A moment bootstrap for the t–J model on the three-leg ladder at n = 5/6

Spin-½ electrons move on an infinite one-dimensional lattice with sites A, B and C in each cell, and the operators c are projected so that no site is doubly occupied. Each cell's bonds, with the far end's cell offset in brackets, are of three types:
  α (legs): A–A(1), C–C(1), with t = 1, J = 0.2
  β (legs): B–B(1), with t = 1, J = 0.2
  γ (rungs): A–B, B–C, with t = 0.5, J = 0.05
Coordination numbers are 3 for A and C, and 4 for B.

  H = Σ_bonds [−t T_ij + J(S_i·S_j − (1/4) n_i n_j)],

with T_ij = Σ_σ (c†_iσ c_jσ + h.c.), n_i = n_i↑ + n_i↓ and S_i the spin at i. There are n = 5/6 electrons per site, or 5/2 per cell, and e is the ground-state energy per site. Which families of operators raise the lower bound on e most?

Bounds on e are rounded outwards (lower ones down, upper ones up). Gaps and percentages come from the rounded bounds.

For any operators O_a, the matrix ⟨O_a† O_b⟩ is positive semidefinite. The expectation values (moments) of a ground state averaged over the symmetries of H obey this. So the least energy of all symmetric moments that do, and that have the given density, is a lower bound, which a sum of squares certifies. Sites are named by position, so B1 is site B of cell 1. The equations of motion
  [c↑(A1), H] = −[c↑(A0) + c↑(A2)] − 0.5 c↑(B1) − 0.05 [n(A0) + n(A2)] c↑(A1) + 0.1([S(A0) + S(A2)]·σ c(A1))↑ + 0.5 n(A1) [c↑(A0) + c↑(A2)] − (S(A1)·σ [c(A0) + c(A2)])↑ − 0.0125 n(B1) c↑(A1) + 0.025(S(B1)·σ c(A1))↑ + 0.25 n(A1) c↑(B1) − 0.5(S(A1)·σ c(B1))↑,
  [c↑(B1), H] = −[c↑(B0) + c↑(B2)] − 0.5 [c↑(A1) + c↑(C1)] − 0.05 [n(B0) + n(B2)] c↑(B1) + 0.1([S(B0) + S(B2)]·σ c(B1))↑ + 0.5 n(B1) [c↑(B0) + c↑(B2)] − (S(B1)·σ [c(B0) + c(B2)])↑ − 0.0125 [n(A1) + n(C1)] c↑(B1) + 0.025([S(A1) + S(C1)]·σ c(B1))↑ + 0.25 n(B1) [c↑(A1) + c↑(C1)] − 0.5(S(B1)·σ [c(A1) + c(C1)])↑
suggest which O to try, with σ the Pauli matrices.

Positive density matrices on single bonds, kept throughout, give e ≥ −0.6055. At that optimum the amplitudes g = ⟨c†_i↑ c_j↑⟩ around site B have Σg² = 2 × 0.121² + 2 × 0.088² ≈ 0.045, within Pauli's limit ⟨n↑⟩(1 − ⟨n↑⟩) = 0.379 × 0.621 ≈ 0.235. Operators are taken from windows: those of radius 0 to 4, counted in bonds, around the sites A0 A1 hold 2, 6, 12, 18 and 24 sites. Taking as O every c_i and c†_i in the largest window gains nothing at this precision. That optimum has Σg² = 2 × 0.121² + 2 × 0.088² ≈ 0.045. The site is empty, spin up or spin down with probabilities 0.2412, 0.3794 and 0.3794, and Cauchy–Schwarz limits Σg² to 0.2412 × 0.3794 ≈ 0.092.

Upper bounds come from trial states. Uncorrelated sites, filled at random, have energy −35/864. A Fermi sea with one fixed spin direction on each site (a net spin of 0.42 per site) gives e ≤ −0.3684. Matrix-product states of bond dimension 16, 40 and 100 give e ≤ −0.4125, −0.4304 and −0.4385. A gap is the distance from a lower bound to −0.4385, relative to the energy −35/864 + 0.4385 ≈ 0.3980 gained over the uncorrelated sites.

Each round now tries every remaining family and keeps the best. One-site operators fill the window of radius 3, and the others that of radius 2, which has 15 bonds. Here a pair i, j is a bond; a triple i, j, k is any three connected sites; l is two bonds from i; ñ_i = n_i − 2/3. Adjoints and all spin components are included. The 5-site ρ is the density matrix of the sites A0 B0 A1 B1 A2. A ground state also has ⟨[H, O]⟩ = 0, which is tried for number-conserving O of low degree whose equation needs no new moments. Trials above a size limit were skipped. Each entry is the rise of the rounded lower bound, in percent of the distance 0.1670 from −0.6055 to the upper bound, and 0 stands for anything under 0.05.
family | new moments at first | round 1 | round 2 | round 3 | round 4 | round 5
{n_i, S_i, c†_i c_j} | 220 | 25.0 | 1.1 | 4.0 | kept | kept
c_i c_j | 58 | 0 | 2.4 | 1.0 | 0.2 | 0.2
ñ_i c_j | 175 | 0 | 3.1 | 2.9 | 1.0 | 0.8
S_i c_j | 260 | 59.3 | kept | kept | kept | kept
S_i S_j | 78 | 16.8 | 0 | 0 | 1.3 | kept
ñ_i ñ_j c_k | 1063 | 1.7 | not tried | not tried | not tried | not tried
c_i c_j c_k | 614 | 0 | 0 | 0 | 0.1 | 0
c†_i c_l | 185 | 0 | 0 | 0 | 0.4 | 1.3
c_i c_l | 113 | 0 | 0 | 0 | 0 | 0
ñ_i c_l | 283 | 0 | 0.4 | 2.2 | 0.8 | 0.7
S_i S_l | 139 | 0 | 0 | 0 | 0.7 | 0.4
5-site ρ | 508 | 54.6 | 3.4 | kept | kept | kept
⟨[H, O]⟩ = 0 | 0 | no equations | no equations | no equations | 0 | 0.1
Once S_i c_j is in, the gain from ñ_i c_j grows from 0% to 3.1%. Once 5-site ρ is in, the gain from {n_i, S_i, c†_i c_j} grows from 1.1% to 4.0%. Most of what 5-site ρ offered in round 1 is also supplied by S_i c_j. Most of what {n_i, S_i, c†_i c_j} offered in round 1 is also supplied by S_i c_j.

In the ladder each row adds to those above it. The last columns are some uncertified means at one optimum. Sums and limits use their unrounded values.
added | moments | largest matrix | seconds for this solve alone | lower bound | gap | T_ij on α | S_i·S_j on α | T_ij on β | T_ij on γ | S_i·S_j on γ | Σg² | its Cauchy–Schwarz limit
bonds only | 11 | 2 | <0.1 | −0.6055 | 42% | 0.259 | −0.556 | 0.482 | 0.353 | −0.472 | 0.045 | 0.091
c_i | 41 | 24 | <0.1 | −0.6055 | 42% | 0.259 | −0.556 | 0.482 | 0.353 | −0.472 | 0.045 | 0.092
S_i c_j | 301 | 54 | 0.1 | −0.5065 | 17% | 0.327 | −0.318 | 0.312 | 0.250 | −0.078 | 0.020 | 0.070
5-site ρ | 763 | 54 | 0.6 | −0.5008 | 16% | 0.329 | −0.291 | 0.312 | 0.243 | −0.020 | 0.020 | 0.069
{n_i, S_i, c†_i c_j} | 933 | 54 | 0.8 | −0.4941 | 14% | 0.307 | −0.312 | 0.335 | 0.229 | −0.039 | 0.021 | 0.074
S_i S_j | 1079 | 64 | 1 | −0.4920 | 13% | 0.299 | −0.322 | 0.349 | 0.224 | −0.015 | 0.022 | 0.076
c†_i c_l | 1570 | 104 | 2 | −0.4899 | 13% | 0.299 | −0.313 | 0.348 | 0.224 | −0.020 | 0.021 | 0.076
A spin with four neighbours has Σ_j S_i·S_j ≥ −1.5. In the row 'c_i', site B holds a spin with probability 0.759, which allows −1.139, yet the sum is −1.721. The later rows respect this to 0.01 at that site.

From the bound −0.4899 after round 5, leaving out {n_i, S_i, c†_i c_j} costs 0.0109; 5-site ρ costs 0.0076; S_i S_j costs 0.0036; S_i c_j costs 0.0023; c_i costs 0.0023; c†_i c_l costs 0.0021.

The gap 0.0514 of the best bound splits among the terms of H by the difference of their uncertified means:
term | coefficient per site | mean in the bound | in the best trial state | part of the gap
T_ij on α bonds | −2/3 | 0.299 | 0.248 | 0.034
S_i·S_j on α bonds | 2/15 | −0.313 | −0.277 | 0.005
n_i n_j on α bonds | −1/30 | 0.690 | 0.717 | −0.001
T_ij on β bonds | −1/3 | 0.348 | 0.345 | 0.001
S_i·S_j on β bonds | 1/15 | −0.273 | −0.180 | 0.006
n_i n_j on β bonds | −1/60 | 0.628 | 0.596 | 0.001
T_ij on γ bonds | −1/3 | 0.224 | 0.211 | 0.004
S_i·S_j on γ bonds | 1/30 | −0.020 | 0.004 | 0.001
n_i n_j on γ bonds | −1/120 | 0.672 | 0.662 | 0.00008

Result: −0.4899 ≤ e ≤ −0.4385, a gap of 13%. The best mean-field energy found, −0.3684, is too high by 0.0701 to 0.1215.